Magnetization steps of spins 1/2 on a sawtooth ring of 6 triangles

All 12 sites have spin s = 1/2. H = Σ J Sᵢ·Sⱼ over 18 bonds:
J = 2 on 1–2, 1–12, 2–3, 3–4, 4–5, 5–6, 6–7, 7–8, 8–9, 9–10, 10–11, 11–12
J = 1 on 1–3, 1–11, 3–5, 5–7, 7–9, 9–11
Bound the lowest energy E(S) of each total spin. With M the total Sᶻ, which M are provably the ground state's in H − hM?

Bounds on E(S) are rounded outwards (lower ones down, upper ones up). Gaps, steps and percentages come from the printed numbers.

The polarized state has E(6) = 12×0.5 + 6×0.25 = 7.5. A magnon Σ uᵢS⁻ᵢ lowers this by ε if εuᵢ = Σⱼ J sⱼ(uᵢ − uⱼ). Here Σⱼ J sⱼ is 3 on {1,3,5,7,9,11} and 2 on {2,4,6,8,10,12}, which leads to ε(ε − 1/2)²(ε − 3/2)²(ε − 2)(ε − 4)⁶ = 0. The largest ε is 4 (6-fold). Magnons are bosons whose hard cores and SᶻSᶻ repulsion (J > 0) only raise the energy, so E(6 − k) ≥ 7.5 − 4k, and ε is the saturation field. A mode with this ε has u = 2 on {1} and −1 on {2,12}, and 0 elsewhere. Others live on {4,5,6} and {8,9,10}. No bond joins these sets, so the bound is attained for k ≤ 3, and M jumps by at least 3 at h = 4.

For S = 3, split H − 4.5M into solvable pieces, whose minima add up to a lower bound. S(A) sums the spins on the sites A, and a ⊗ b → c gives the sizes of two spins and of their sum. M′ is a piece's own M:
  S₁·S(2,12) − 1.5M′ is least at 1/2 ⊗ 1 → 1/2: −1 − 1.5×(1/2) = −1.75; likewise S₃·S(2,4), S₅·S(4,6), S₇·S(6,8), S₉·S(8,10) and S₁₁·S(10,12)
  0.5 S(1,2,3)² − 1.5M′ is least at spin 1/2: 0.5×0.75 − 1.5×(1/2) = −0.375; likewise S(1,11,12)², S(3,4,5)², S(5,6,7)², S(7,8,9)² and S(9,10,11)²
Bonds in several pieces get their full J: 2×1 = 2 on 1–2 (and bonds equivalent by symmetry). The pieces' fields total 3×1.5 = 4.5 on every site. Subtract the squares' s(s+1) terms, 6.75. The sum is −6×1.75 − 6×0.375 − 6.75 = −19.5, so at M = S, E(S) ≥ −19.5 + 4.5S.

A moment bound minimizes ⟨H⟩ requiring only ⟨O†O⟩ ≥ 0 for spin polynomials O of a given degree (at degree 3, scalars and vectors on connected sites), and that S² acts as S(S+1) in the moments used. From degree 2 it also uses two facts about a sector's lowest state: ⟨[H, Sᵢ·Sⱼ×Sₖ]⟩ = 0, and ⟨[O, [H, O]]⟩ ≥ 0 for O = Σ c Sᵢ·Sⱼ. At S = 3 the sizes are 9 (<0.1 s), 154 (0.2 s) and 434 (0.5 s) moments. Certified bounds on E(S), with the pieces retuned for each S:
S | multiplets | magnons ≥ | pieces ≥ | degree 1 ≥ | degree 2 ≥ | degree 3 ≥ | trial ≤
5 | 11 | 3.500 | 3.000 | −3.501 | 3.099 | 3.446 | 3.500
4 | 54 | −0.500 | −1.500 | −6.834 | −1.070 | −0.638 | −0.500
3 | 154 | −4.500 | −6.000 | −9.501 | −4.777 | −4.553 | −4.500
2 | 275 | −8.500 | −9.500 | −11.501 | −7.610 | −7.373 | −7.291
1 | 297 | −12.500 | −10.500 | −12.834 | −9.210 | −9.132 | −9.104
0 | 132 | −16.500 | −10.500 | −13.501 | −9.718 | −9.716 | −9.715

Relative to the spectrum's width, about 7.5 + 9.715 = 17.215, the worst gaps to the trial energies are 39% for magnons (at S = 0), 13% for pieces (at S = 2), 41% for degree 1 (at S = 5), 3.3% for degree 2 (at S = 4) and 0.80% for degree 3 (at S = 4).

M = S is lowest wherever its trial energy − hS is below the lower bound − hS′ of every other spin S′. That proves these steps below saturation:
  M = 0 between h = 0 and −9.132 + 9.715 = 0.583
  M = 1 between h = −9.104 + 9.716 = 0.612 and −7.373 + 9.104 = 1.731
  M = 2 between h = −7.291 + 9.132 = 1.841 and −4.5 + 7.291 = 2.791
  M = 3 between h = −4.5 + 7.373 = 2.873 and −0.5 + 4.5 = 4
The widest of these, at 1/2 of the full M, spans 28% of the saturation field.